TM gap above band 3 of a hexagonal photonic crystal of round rods, with plane group p31m

Light in the plane of an infinite crystal obeys −∇²E = (2πν)² εE, for the field perpendicular to the plane, where ν is 1 over the vacuum wavelength. The cell is spanned by two unit vectors 120° apart. With centres in fractional coordinates, ε = 6 in discs of radius 0.11 centred at (0, 0.7), (0.3, 0.3) and (0.7, 0); ε = 6 in discs of radius 0.05 centred at (1/3, 2/3) and (2/3, 1/3); and ε = 2 elsewhere. Bound max ν₃(k) and min ν₄(k) over the Brillouin zone.

Bounds, including that on |k|, are rounded outwards (lower ones down, upper ones up). So are the percentages that bound gap/midgap, which come from the printed bounds on ν.

Wave vectors are listed in the reciprocal basis, so exp(2πi G·r) is periodic for integers G = (h, j), and |G|² = (4/3)[h² + hj + j²]. The discs fill f = 3×π×0.11²/(√3/2) ≈ 0.1317 and 2×π×0.05²/(√3/2) ≈ 0.01814 of the cell. So ε has mean 2.599 and Fourier coefficients 4 × Σ f F S, where F = 2J₁(x)/x at x = 2π|G| × radius, and S is the mean of exp(−2πi G·r) over the centres. These are the first few, with each entry calculated from unrounded values:

G | G² | x | F | S | coefficient
(1, 0) | 4/3 | 0.80, 0.36 | 0.922, 0.984 | 0.127, −0.5 | 0.026
(1, 1) | 4 | 1.38, 0.63 | 0.779, 0.951 | −0.476 + 0.830i, 1 | −0.126 + 0.341i
(2, 0) | 16/3 | 1.60, 0.73 | 0.714, 0.936 | −0.206, −0.5 | −0.111
(2, 1) | 28/3 | 2.11, 0.96 | 0.537, 0.889 | −0.103 + 0.317i, −0.5 | −0.061 + 0.090i
(3, 0) | 12 | 2.39, 1.09 | 0.436, 0.859 | 0.873, 1 | 0.263
(2, 2) | 16 | 2.76, 1.26 | 0.305, 0.815 | −0.436 − 0.709i, 1 | −0.011 − 0.114i
(3, 1) | 52/3 | 2.88, 1.31 | 0.266, 0.801 | 0.270 − 0.196i, −0.5 | 0.009 − 0.027i

Write [g] for a function's matrix in the kept plane waves. Ritz's method, with [ε], gives upper bounds. By Cauchy–Schwarz, multiplication by a positive g is at least the operator that is [1/g]⁻¹ on those waves and 0 on the rest. Apply that to g = c − ε, with a constant c > 6. The omitted waves then decouple and see ε = c. So replacing [ε] by c − [1/g]⁻¹ gives lower bounds, so long as each omitted wave has |k + G|² ≥ cν².

Symmetry and time reversal leave 1/12 of the zone, a triangle with corners Γ = (0, 0), M = (1/2, 0) and K = (1/3, 1/3). There |k| ≤ 0.667, so c = (least omitted |G| − 0.667)²/0.84², rounded down, serves up to ν = 0.84. Where a coarse search puts the edges:

waves | next G² | c | ν₃ at Γ | ν₄ at M | time
13 | 16/3 | 3.82 | ≤ 0.632, no lower bound | ≤ 0.667, no lower bound | 4 ms
43 | 52/3 | 17.3 | [0.6087, 0.6168] | [0.6558, 0.6646] | 9 ms
121 | 48 | 55.5 | [0.6145, 0.6158] | [0.66217, 0.66315] | 55 ms
349 | 388/3 | 162 | [0.61536, 0.61559] | [0.66281, 0.66298] | 0.9 s

With 349 waves, the symmetry points and corners have:

k | vacuum ν² | ν₃ | ν₄
Γ | 0, 4/3 (×6) | [0.615, 0.616] | [0.737, 0.739]
M | 1/3 (×2), 1 (×2) | [0.564, 0.565] | [0.662, 0.663]
K | 4/9 (×3), 16/9 (×3) | [0.410, 0.411] | [0.785, 0.787]

The quadratic form is convex in k. So on a triangle, the top Ritz value in the centre's three lowest states is greatest at a corner, and bounds ν₃ from above. Five triangles give ν₃ ≤ 0.6297:

corners | its ν there
Γ, (1/8, 0), (1/12, 1/12) | 0.6297, 0.6052, 0.5982
(1/12, 1/12), (1/4, 0), (1/6, 1/6) | 0.5972, 0.5965, 0.5399
(1/8, 0), (1/4, 0), (1/12, 1/12) | 0.6055, 0.5866, 0.5965
(1/6, 1/6), M, K | 0.5371, 0.5939, 0.4180
(1/4, 0), M, (1/6, 1/6) | 0.5928, 0.5734, 0.5460

For ν₄, take the lower-bound form, replace it by its tangent in k at the centre, and add a large penalty, of rank three, on its own three lowest states there. The least eigenvalue is then at most ν₄², and concave in k, so it's least at a corner. Five triangles give ν₄ ≥ 0.6429:

corners | its ν there
Γ, (1/4, 0), (1/6, 1/6) | 0.7077, 0.6790, 0.7073
(1/6, 1/6), (1/3, 1/12), K | 0.7176, 0.6793, 0.7752
(1/4, 0), M, (1/6, 1/6) | 0.6772, 0.6429, 0.7117
(1/3, 1/12), (5/12, 1/6), K | 0.6764, 0.7174, 0.7797
(1/3, 1/12), M, (5/12, 1/6) | 0.6846, 0.6468, 0.7109

Now bisect the worst cell repeatedly, each half keeping its parent's bound if that is better.

triangles | max ν₃ ≤ | min ν₄ ≥ | gap/midgap ≥ | time
1 + 1 | 0.6915 | 0.6299 | not proved | 0.4 s
5 + 5 | 0.6297 | 0.6429 | 2.0% | 2.3 s
20 + 20 | 0.6156 | 0.6625 | 7.3% | 9.9 s
20 + 80 | 0.6156 | 0.6628 | 7.3% | 34 s

So 0.6156 < ν < 0.6628 has no TM mode. Conversely ν₃ ≥ 0.61536 at Γ and ν₄ ≤ 0.66298 at M, which encloses both edges and limits the ratio to 7.5%. Before rounding, the cutoff's uncertainty in those two levels makes up nearly all of the enclosures' combined width. Those two Ritz states hold 69% and 21% of their electric energy where ε = 6.

TE modes fill this gap: band 2 runs from below 0.381 at M to above 0.728 at Γ.

With 151 waves and other sizes:

radius | max ν₃ | min ν₄
0.095, 0.035 | [0.644, 0.647] | [0.681, 0.683]
0.105, 0.045 | [0.623, 0.626] | [0.669, 0.671]
0.115, 0.055 | [0.605, 0.607] | [0.654, 0.656]
0.125, 0.065 | [0.587, 0.590] | [0.637, 0.639]

Raising ε anywhere lowers every frequency, so 0.626 < ν < 0.654 stays free of TM modes even if each radius errs independently by up to 0.005.